Temple and Schur bounds for Ni₆ as a ring of 6 with second-neighbour bonds

All 6 sites are Ni²⁺ (s = 1). H = Σ J Sᵢ·Sⱼ over 12 bonds (model values, cm⁻¹):
J = −10 on 1–3
J = −9 on 2–6
J = 8 on 1–6, 2–3, 3–4, 4–5, 5–6
J = −8 on 1–5, 2–4, 3–5, 4–6
J = 6 on 1–2
Bound E(S), the lowest energy of total spin S, and find the ground state's spin.

Bounds are rounded outwards (lower ones down, upper ones up), and the squared elements w and the terms of Schur's sum are rounded up. Errors and differences come from the printed numbers.

With S(…) summing spins, H is H₀ = −10 S₁·S₃ − 8 S(1,3)·S₅ − 9 S₂·S₆ − 8 S(2,6)·S₄ + 8 S(1,3,5)·S(2,4,6) plus V = −2 S₁·S₂ − 8 S₁·S₄ − 8 S₂·S₅ − 8 S₃·S₆. If S(1,3), S(1,3,5), S(2,6) and S(2,4,6) have spins a, b, c and d, H₀ has Kambe's levels ε = −a(a+1) − 8 b(b+1) − 0.5 c(c+1) − 8 d(d+1) + 4 S(S+1) + 54. Piece by piece,
  −2 S₁·S₂ ≥ −2×1×1 = −2
  −8 S₁·S₄ ≥ −8×1×1 = −8
  −8 S₂·S₅ ≥ −8×1×1 = −8
  −8 S₃·S₆ ≥ −8×1×1 = −8
So V ≥ −2 − 8 − 8 − 8 = −26.

By Weyl, a sector's nth level is at least its nth ε − 26; ρ is this bound for n = 2. Its first Kambe state has ⟨H⟩ = η ≥ E, where each bond of V adds J × projection factors × the dot product of the groups it joins. V's squared elements w to other states follow from 6j symbols, and only nonzero ones are listed. Temple gives E ≥ η − Σw/(ρ − η) if η < ρ. The Schur complement gives E ≥ L if L < ρ and Σ w/(ε − 26 − L) ≤ η − L.

S = 0, 15 multiplets: (a, b, c, d) = (2, 3, 2, 3) at ε = −147, (2, 2, 2, 2) at −51, (2, 2, 1, 2) at −49, (1, 2, 2, 2) at −47, …
  η = −147 − 2×(1/3)×(1/3)×(−12) − 8×(1/3)×(1/3)×(−12) − 8×(1/3)×(1/3)×(−12) − 8×(1/3)×(1/3)×(−12) = −337/3, between −112.33334 and −112.33333, and ρ = −77.
  To (2, 2, 2, 2) at −51: w = (−2 + 2×8 + 2×8 − 8)²×7/180 < 18.8223
  To (2, 2, 1, 2) at −49: w = (−2 + 2×8 + 8)²×7/60 < 56.4667
  To (1, 2, 2, 2) at −47: w = (−2 + 2×8 + 8)²×7/60 < 56.4667
  To (1, 2, 1, 2) at −45: w = (−2 − 8)²×7/20 = 35
  Temple: E ≥ −112.33334 − 166.7557/35.33333 ≥ −117.06.
  Schur: L = −116.26 works, as 18.8223/39.26 + 56.4667/41.26 + 56.4667/43.26 + 35/45.26 ≤ 0.47943 + 1.36856 + 1.30529 + 0.77331 = 3.92659 ≤ 3.92666.

S = 1, 36 multiplets: (a, b, c, d) = (2, 3, 2, 3) at ε = −139, (2, 2, 2, 3) at −91, (2, 3, 2, 2) at −91, (2, 3, 1, 2) at −89, …
  η = −139 − 2×(1/3)×(1/3)×(−11) − 8×(1/3)×(1/3)×(−11) − 8×(1/3)×(1/3)×(−11) − 8×(1/3)×(1/3)×(−11) = −965/9, between −107.223 and −107.222, and ρ = −117.
  To (2, 2, 2, 3) at −91: w = (−2 − 8 + 2×8 − 8)²×2/81 < 0.09877
  To (2, 3, 2, 2) at −91: w = (−2 + 2×8 − 8 − 8)²×2/81 < 0.09877
  To (2, 3, 1, 2) at −89: w = (−2 − 8 + 8)²×2/27 < 0.2963
  To (1, 2, 2, 3) at −87: w = (−2 − 8 + 8)²×2/27 < 0.2963
  To (2, 2, 2, 2) at −43: w = (−2 + 2×8 + 2×8 − 8)²×14/405 < 16.74
  To (2, 2, 1, 2) at −41: w = (−2 + 2×8 + 8)²×14/135 < 50.2
  To (1, 2, 2, 2) at −39: w = (−2 + 2×8 + 8)²×14/135 < 50.2
  To (1, 2, 1, 2) at −37: w = (−2 − 8)²×14/45 < 31.12
  Temple fails, as η ≥ ρ.
  Schur: L = −117.03 works, as 0.09877/0.03 + 0.09877/0.03 + 0.2963/2.03 + 0.2963/4.03 + 16.74/48.03 + 50.2/50.03 + 50.2/52.03 + 31.12/54.03 ≤ 3.293 + 3.293 + 0.146 + 0.074 + 0.349 + 1.004 + 0.965 + 0.576 = 9.7 ≤ 9.807.

S = 2, 40 multiplets: (a, b, c, d) = (2, 3, 2, 3) at ε = −123, (2, 2, 2, 3) at −75, (2, 3, 2, 2) at −75, (2, 3, 1, 2) at −73, …
  η = −123 − 2×(1/3)×(1/3)×(−9) − 8×(1/3)×(1/3)×(−9) − 8×(1/3)×(1/3)×(−9) − 8×(1/3)×(1/3)×(−9) = −97, and ρ = −101.
  To (2, 2, 2, 3) at −75: w = (−2 − 8 + 2×8 − 8)²×1/15 < 0.2667
  To (2, 3, 2, 2) at −75: w = (−2 + 2×8 − 8 − 8)²×1/15 < 0.2667
  To (2, 3, 1, 2) at −73: w = (−2 − 8 + 8)²×1/5 = 0.8
  To (1, 2, 2, 3) at −71: w = (−2 − 8 + 8)²×1/5 = 0.8
  To (2, 2, 2, 2) at −27: w = (−2 + 2×8 + 2×8 − 8)²×2/75 < 12.91
  To (2, 2, 1, 2) at −25: w = (−2 + 2×8 + 8)²×2/25 = 38.72
  To (1, 2, 2, 2) at −23: w = (−2 + 2×8 + 8)²×2/25 = 38.72
  To (1, 2, 1, 2) at −21: w = (−2 − 8)²×6/25 = 24
  Temple fails, as η ≥ ρ.
  Schur: L = −101.34 works, as 0.2667/0.34 + 0.2667/0.34 + 0.8/2.34 + 0.8/4.34 + 12.91/48.34 + 38.72/50.34 + 38.72/52.34 + 24/54.34 ≤ 0.785 + 0.785 + 0.342 + 0.185 + 0.268 + 0.77 + 0.74 + 0.442 = 4.317 ≤ 4.34.

S = 3, 29 multiplets: (a, b, c, d) = (2, 3, 2, 3) at ε = −99, (2, 2, 2, 3) at −51, (2, 3, 2, 2) at −51, (2, 3, 1, 2) at −49, …
  η = −99 − 2×(1/3)×(1/3)×(−6) − 8×(1/3)×(1/3)×(−6) − 8×(1/3)×(1/3)×(−6) − 8×(1/3)×(1/3)×(−6) = −245/3, between −81.6667 and −81.6666, and ρ = −77.
  To (2, 2, 2, 3) at −51: w = (−2 − 8 + 2×8 − 8)²×1/9 < 0.44445
  To (2, 3, 2, 2) at −51: w = (−2 + 2×8 − 8 − 8)²×1/9 < 0.44445
  To (2, 3, 1, 2) at −49: w = (−2 − 8 + 8)²×1/3 < 1.3334
  To (1, 2, 2, 3) at −47: w = (−2 − 8 + 8)²×1/3 < 1.3334
  To (2, 2, 2, 2) at −3: w = (−2 + 2×8 + 2×8 − 8)²×1/60 < 8.0667
  To (2, 2, 1, 2) at −1: w = (−2 + 2×8 + 8)²×1/20 = 24.2
  To (1, 2, 2, 2) at 1: w = (−2 + 2×8 + 8)²×1/20 = 24.2
  To (1, 2, 1, 2) at 3: w = (−2 − 8)²×3/20 = 15
  Temple: E ≥ −81.6667 − 75.0224/4.6666 ≥ −97.75.
  Schur: L = −83.34 works, as 0.44445/6.34 + 0.44445/6.34 + 1.3334/8.34 + 1.3334/10.34 + 8.0667/54.34 + 24.2/56.34 + 24.2/58.34 + 15/60.34 ≤ 0.0702 + 0.0702 + 0.1599 + 0.129 + 0.1485 + 0.4296 + 0.4149 + 0.2486 = 1.6709 ≤ 1.6733.

Diagonalization certifies −114.27870 ≤ E(0) ≤ −114.27869. Errors from that upper end, relative to η − E ≈ −112.33333 + 114.27869 = 1.94536, with Schur and Ritz keeping the lowest Kambe states exactly:
  Weyl: ≥ −173 (3019%)
  Temple: ≥ −117.06 (143%)
  1 state: ≥ −116.26 (102%), ≤ −112.33333 (100%)
  2 states: ≥ −116.02 (90%), ≤ −112.57 (88%)
  3 states: ≥ −115.29 (52%), ≤ −113.24 (53%)
  5 states: ≥ −114.298 (0.99%), ≤ −114.236 (2.2%)
  9 states: ≥ −114.290 (0.58%), ≤ −114.254 (1.3%)
  14 states: ≥ −114.27879 (<0.01%), ≤ −114.27823 (0.024%)
Second-order perturbation theory, −112.33333 − 18.8223/96 − 56.4667/98 − 56.4667/100 − 35/102 ≈ −114.01, is too high by 14% of η − E.

For other spins Weyl gives E(4) ≥ −93 from (2, 3, 2, 3), E(5) ≥ −53 from (2, 3, 2, 3), E(6) ≥ −5 from (2, 3, 2, 3). That leaves S = 0 and 1 open. With every sector diagonalized, E(0) ≤ −114.27869 and any other spin has E ≥ −108.986, so 0 is lowest, by at least 5.29269 cm⁻¹.